Is there a gap in a four-state chain with the moves 21 ↔ 30, 22 ↔ 31 and 23 ↔ 32?

Each site of an infinite chain has the states |0⟩, |1⟩, |2⟩, |3⟩, and H = Σhᵢ, where hᵢ acts on 2 consecutive sites as P₁ + P₂ + P₃ + P₄, with orthogonal projectors on
P₁: |21⟩ − |30⟩
P₂: |22⟩ − |31⟩
P₃: |23⟩ − 2|32⟩
P₄: the span of |01⟩, |33⟩
Bound Δ, the infimum of the positive spectrum over all finite defects and domain walls between zero-energy states.

All bounds are rounded outwards (lower ones down, upper ones up). The percentage width comes from the printed bounds, as does the percentage after “at least”, which is rounded down.

The moves conserve the count N(1) + 2N(2) + 3N(3). Up to period 3, the repeating patterns on which no term acts are 0, 1, 02 and 002.

Upper bounds. H maps a finite defect in such patterns only to other shapes and positions of it, and any positive level among these is at least Δ. A search of thousands of defects for low levels gave these examples:
- …000 3 111…, …000 22 111…, …000 230 111… and …000 320 111… form a closed class, which stays in place. On it 10H = [[5,−5,0,0], [−5,10,−5,0], [0,−5,17,−4], [0,0,−4,18]]. Here the lowest level is at most 0.1383, a root of 20x³ − 80x² + 83x − 10.
- …000 33 000…, …000 321 000…, …000 231 000…, …000 222 000… and …000 312 000… form a closed class, which stays in place. On it 10H = [[15,−5,0,0,0], [−5,13,−4,0,0], [0,−4,7,−5,0], [0,0,−5,10,−5], [0,0,0,−5,5]]. Here the lowest level is at most 0.01764, a root of 40x⁴ − 160x³ + 190x² − 60x + 1.
- …000 223 000… belongs to a closed class of 10 shapes, which stays in place. Here the lowest level is at most 0.0138448.

On 3 sites, h₁+h₂ splits the strings on which it acts into connected classes:
001 (and 8 more with this spectrum): 1
021 030 (and 9 more with this spectrum): [[1,−1], [−1,1]]/2, eigenvalues 0, 1
211 301: [[1,−1], [−1,3]]/2, characteristic polynomial 2x² − 4x + 1, eigenvalues (2 − √2)/2, (2 + √2)/2
221 230 311 320: [[10,−5,−5,0], [−5,7,0,−4], [−5,0,5,0], [0,−4,0,8]]/10, characteristic polynomial x(x − 1)(20x² − 40x + 13), eigenvalues 0, (10 − √35)/10, 1, (10 + √35)/10
222 231 312 321 330: [[10,−5,−5,0,0], [−5,7,0,−4,0], [−5,0,5,0,0], [0,−4,0,13,−5], [0,0,0,−5,15]]/10, characteristic polynomial (x − 1)(40x⁴ − 160x³ + 190x² − 60x + 1), eigenvalues 0.0176, 0.466, 1, 1.53, …
223 232 313 322 331: [[7,−4,−5,0,0], [−4,10,0,−4,0], [−5,0,5,0,0], [0,−4,0,13,−5], [0,0,0,−5,15]]/10, characteristic polynomial (x − 1)(100x⁴ − 400x³ + 484x² − 168x + 1), eigenvalues 0.00606, 0.585, 1, 1.41, …
233 323 332: [[6,−2,0], [−2,5,−2], [0,−2,9]]/5, eigenvalues 3/5, 7/5, 2
333: 2

Lower bounds. Let εₘ be the least nonzero level of m consecutive terms with open ends. Terms more than 1 apart commute, so their products are ≥ 0, and ‖h‖ ≤ 1. Squaring the block and adding its translates, as Knabe did, then gives Δ ≥ (mεₘ − 1)/(m − 1), which no length below makes positive. More flexibly, a semidefinite program makes Σᵢⱼhᵢhⱼ/(m − |i − j|) − γΣhᵢ/m + Y⊗1 − 1⊗Y ≥ 0 on the block, where Y acts on the excited states of m − 1 terms, within each class of strings that they connect. Over all translates Y cancels and only distant products are missing, so H² ≥ γH and Δ ≥ γ.
m | largest matrix | εₘ ≥ | in the class of | unknowns in Y | γ | seconds
2 | 5 | 0.00605 | 223 | 5 | fails (≈ −0.55) | 0.03
3 | 14 | 0.00605 | 0223 | 65 | 0.00825 | 0.3
4 | 40 | 0.00605 | 00223 | 549 | 0.0138447 | 1
5 | 118 | 0.00605 | 000223 | – | not run | 0.2

What mattered at m = 4. Each version of that inequality is limited by a worst block state (uncertified), whose products at distance 0, 1, … add up to about the best γ, in units of its energy. With Y = 0 it has ≈0, ≈0, 50, 50% of its energy on successive terms (averaged over degenerate states), whereas Y forces equal shares.
version | % of its energy in the leading parts of h | products by distance | γ
Y = 0 | P₂: 45, P₃: 32, P₄: 23 | 1.000, −1.325, ≈0, ≈0 | none
no products beyond distance 1 | P₁: 40, P₄: 32, P₃: 19, P₂: 9 | 1.000, −1.164 | none
full | P₁: 40, P₃: 29, P₂: 16, P₄: 15 | 1.0000, −1.0893, 0.1031, ≈0 | 0.0138447

So 0.0138447 ≤ Δ ≤ 0.0138448, a width of under 0.001% of the upper bound. The level ε₅ ≤ 0.00606, with ≈0, ≈0, ≈0, 50, 50% of its energy on successive terms (averaged over its degenerate states), lies at least 56% below Δ: the ends put it inside the bulk gap.